Two proposed lower bounds for three attracting masses, 2, 2 and 7

In the 3D continuum (ħ = 1), three particles with masses 2, 2 and 7 have
H = p₁²/4 + p₂²/4 + p₃²/14 − 5/r₁₂ − 1/r₁₃ − 2/r₂₃.
E is the bottom of the spectrum at zero total momentum, with no exchange symmetry imposed.
Test these claims.
(a) Replace each −g/r by its tangent in r², −3g/(2d) + gr²/(2d³), with g/d³ = 2mᵢmⱼ. All six modes then have frequency √22, so E ≥ 3√22 − 1.5·(200^(1/3) + 28^(1/3) + 112^(1/3)).
(b) The local energy of exp(−5r₁₂ − 14r₁₃/9 − 28r₂₃/9) is −295/18 − (35/9)·cos θ₁ − (70/9)·cos θ₂ − (56/81)·cos θ₃, with θᵢ the angle at i. A triangle's cosines sum to at most 3/2, at 60°, so E ≥ −295/18 − (35/9 + 70/9 + 56/81)/2.

Final and intermediate bounds are rounded outwards (lower ones down, upper ones up) unless marked otherwise, with their coefficients rounded in the safe direction. The gap comes from the printed bounds.

1. A trial state. Any state's mean energy bounds E from above. Put r₁₂ = x + y, r₁₃ = x + z, r₂₃ = y + z, with volume r₁₂r₁₃r₂₃ dx dy dz. For the weight exp(−αx − βy − γz), let Π = αβγ. In units of 1/Π³, the overlap (the integral of 1) is 2(α + β + γ)(αβ + αγ + βγ) − 4Π, and the integral of 1/r₁₂ is 2α²β² + (α + β + γ)Π. By parts, ψ = e^(−F) has ⟨p²⟩ = ⟨∇²F⟩/2. Take ψ = exp(−5r₁₂/2 − 3r₁₃/2 − 2r₂₃).
ψ² has (α, β, γ) = (8, 9, 7), Π = 504 and overlap 2·24·191 − 4·504 = 7152. 1/r₁₂ gives 2·72² + 12096 = 22464, 1/r₁₃ gives 2·56² + 12096 = 18368 and 1/r₂₃ gives 2·63² + 12096 = 20034.
Then p₁² gives (5/2)·22464 + (3/2)·18368 = 83712, p₂² gives (5/2)·22464 + 2·20034 = 96228 and p₃² gives (3/2)·18368 + 2·20034 = 67620. The kinetic energy is (1/4)·83712 + (1/4)·96228 + (1/14)·67620 = 49815 and the net attraction is 5·22464 + 18368 + 2·20034 = 170756.
Multiplying the exponents by λ gives ⟨H⟩ ≤ 6.9652λ² − 23.875λ. At λ ≈ 1.714, E ≤ −23.875²/(4·6.9652) ≤ −20.45.

2. A bound that holds. Each of these momenta is conjugate to its pair's separation, and is squared using p₁ + p₂ + p₃ = 0:
k₁₂ = 0.56p₁ − 0.44p₂, k₁₂² = 0.56p₁² + 0.44p₂² − 0.2464p₃²
k₁₃ = 0.4p₁ − 0.6p₃, k₁₃² = 0.4p₁² − 0.24p₂² + 0.6p₃²
k₂₃ = 0.4p₂ − 0.6p₃, k₂₃² = −0.24p₁² + 0.4p₂² + 0.6p₃²
The kinetic energy is at least 0.451k₁₂² + 0.11k₁₃² + 0.194k₂₃², term by term:
p₁²: 0.56·0.451 + 0.4·0.11 − 0.24·0.194 = 1/4
p₂²: 0.44·0.451 − 0.24·0.11 + 0.4·0.194 ≤ 1/4
p₃²: −0.2464·0.451 + 0.6·0.11 + 0.6·0.194 ≤ 1/14
As ak² − g/r ≥ −g²/(4a), E ≥ −(25/0.451 + 1/0.11 + 4/0.194)/4 ≥ −21.29.

3. The claims.
(a) comes to −6.49 (rounded down), and is false: the trial state lies at least 13.96 below it. −1/r is concave in r², so its tangents lie above it, and the number is an upper bound.
(b) comes to −22.56 (rounded up). That's true, as E ≥ −21.29, but the argument fails. With unequal weights the equilateral triangle isn't the worst: the cosine terms reach 70/9 + 35/9 − 56/81 ≈ 10.98, not 6.179.

Result: −21.29 ≤ E ≤ −20.45. The gap is 4.1% of the trial state's total binding, 20.45.